Nine impenetrable particles of unequal masses

Point particles of masses 2, 6, 2, 3, 1, 1, 3, 1 and 3 keep that order in a hard box of length 1. H = −Σ(1/mᵢ)∂ᵢ², and ψ vanishes at every contact, so this is a billiard in a 9-simplex. Bound its ground energy E, in units of π².

Bounds are rounded outwards (lower ones down, upper ones up). Percentages come from the printed bounds.

Equal masses m are free fermions with E = 285/m, and adding mass lowers E, so 95/2 ≤ E ≤ 285.

Let s₀, …, s₉ be the gaps. Their product φ is positive, and its local energy Hφ/φ, whose minimum is a lower bound (Barta), is 1/(s₀s₁) + 1/(3s₁s₂) + 1/(s₂s₃) + 2/(3s₃s₄) + 2/(s₄s₅) + 2/(s₅s₆) + 2/(3s₆s₇) + 2/(s₇s₈) + 2/(3s₈s₉). Apply AM–GM with the weights (8, 2, 7, 4, 7, 8, 3, 8, 5)/52. The resulting monomial is least at s = (8, 10, 9, 11, 11, 15, 11, 11, 13, 5)/104, so π²E ≥ 8×52³/(5⁵·7⁷·8²⁴·9¹²·10¹⁰·11⁴⁴·12⁶·13¹³·14⁷·15²⁰·16⁸)^(1/52), or E ≥ 93.41.

Dropping the kinetic energy of every (k + 1)-th particle turns it into a wall that may stand anywhere. A block between walls costs e/length², and by Hölder the blocks together cost at least (Σ∛e)³. Unequal blocks are triangles and tetrahedra, certified by finite elements. Their e and all cube roots are rounded down.

k | frozen particles | blocks' masses and e | cost
1 | 1, 3, 5, 7, 9 | (6) 1/6; (3) 1/3; (1) 1; (1) 1 | (0.550 + 0.693 + 1 + 1)³ ≥ 34.10
1 | 2, 4, 6, 8 | (2) 1/2; (2) 1/2; (1) 1; (3) 1/3; (3) 1/3 | (0.793 + 0.793 + 1 + 0.693 + 0.693)³ ≥ 62.66
2 | 1, 4, 7 | (6, 2) 1.555; (1, 1) 5; (1, 3) 3.111 | (1.158 + 1.709 + 1.459)³ ≥ 80.95
2 | 2, 5, 8 | (2) 1/2; (2, 3) 2.062; (1, 3) 3.111; (3) 1/3 | (0.793 + 1.272 + 1.459 + 0.693)³ ≥ 74.99
2 | 3, 6, 9 | (2, 6) 1.555; (3, 1) 3.111; (3, 1) 3.111 | (1.158 + 1.459 + 1.459)³ ≥ 67.71
3 | 1, 5, 9 | (6, 2, 3) 4.358; (1, 3, 1) 10.83 | (1.633 + 2.212)³ ≥ 56.84
3 | 2, 6 | (2) 1/2; (2, 3, 1) 8.346; (3, 1, 3) 7.028 | (0.793 + 2.028 + 1.915)³ ≥ 106.2
3 | 3, 7 | (2, 6) 1.555; (3, 1, 1) 10.12; (1, 3) 3.111 | (1.158 + 2.163 + 1.459)³ ≥ 109.2
3 | 4, 8 | (2, 6, 2) 5.418; (1, 1, 3) 10.12; (3) 1/3 | (1.756 + 2.163 + 0.693)³ ≥ 98.09

Each particle moves in k of its k + 1 rows, so E ≥ 34.10 + 62.66 ≥ 96.76, E ≥ (80.95 + 74.99 + 67.71)/2 ≥ 111.8 and E ≥ (56.84 + 106.2 + 109.2 + 98.09)/3 ≥ 123.4. From above, try Πsᵃ, with a power a for each gap.

gap | adjacent Σ1/m | a | Σ(1/m)/(2a − 1) | mean s
s₀ | 1/2 | 5/4 | 1/3 | 3.5/37.5 = 0.093
s₁ | 1/2 + 1/6 = 2/3 | 5/4 | 4/9 | 3.5/37.5 = 0.093
s₂ | 1/6 + 1/2 = 2/3 | 5/4 | 4/9 | 3.5/37.5 = 0.093
s₃ | 1/2 + 1/3 = 5/6 | 5/4 | 5/9 | 3.5/37.5 = 0.093
s₄ | 1/3 + 1 = 4/3 | 3/2 | 2/3 | 4/37.5 = 0.107
s₅ | 1 + 1 = 2 | 7/4 | 4/5 | 4.5/37.5 = 0.120
s₆ | 1 + 1/3 = 4/3 | 3/2 | 2/3 | 4/37.5 = 0.107
s₇ | 1/3 + 1 = 4/3 | 3/2 | 2/3 | 4/37.5 = 0.107
s₈ | 1 + 1/3 = 4/3 | 3/2 | 2/3 | 4/37.5 = 0.107
s₉ | 1/3 | 1 | 1/3 | 3/37.5 = 0.080

With Σ(2a + 1) = 37.5 and the fourth column's sum, Dirichlet's integral gives π²E ≤ 36.5×35.5×(251/45)/4. A polynomial factor improves on it:

degree | terms | E ≤ | excess over 123.4 | time
0 | 1 | 183.1 | 48% | 8 ms
1 | 10 | 179.7 | 46% | 8 ms
2 | 55 | 166.4 | 35% | 10 ms
3 | 220 | 161.8 | 31% | 50 ms

So 123.4 ≤ E ≤ 161.8, where the lower bound is that of k = 3. The last trial state has the mean gaps (0.081, 0.088, 0.089, 0.095, 0.112, 0.129, 0.113, 0.111, 0.110, 0.072).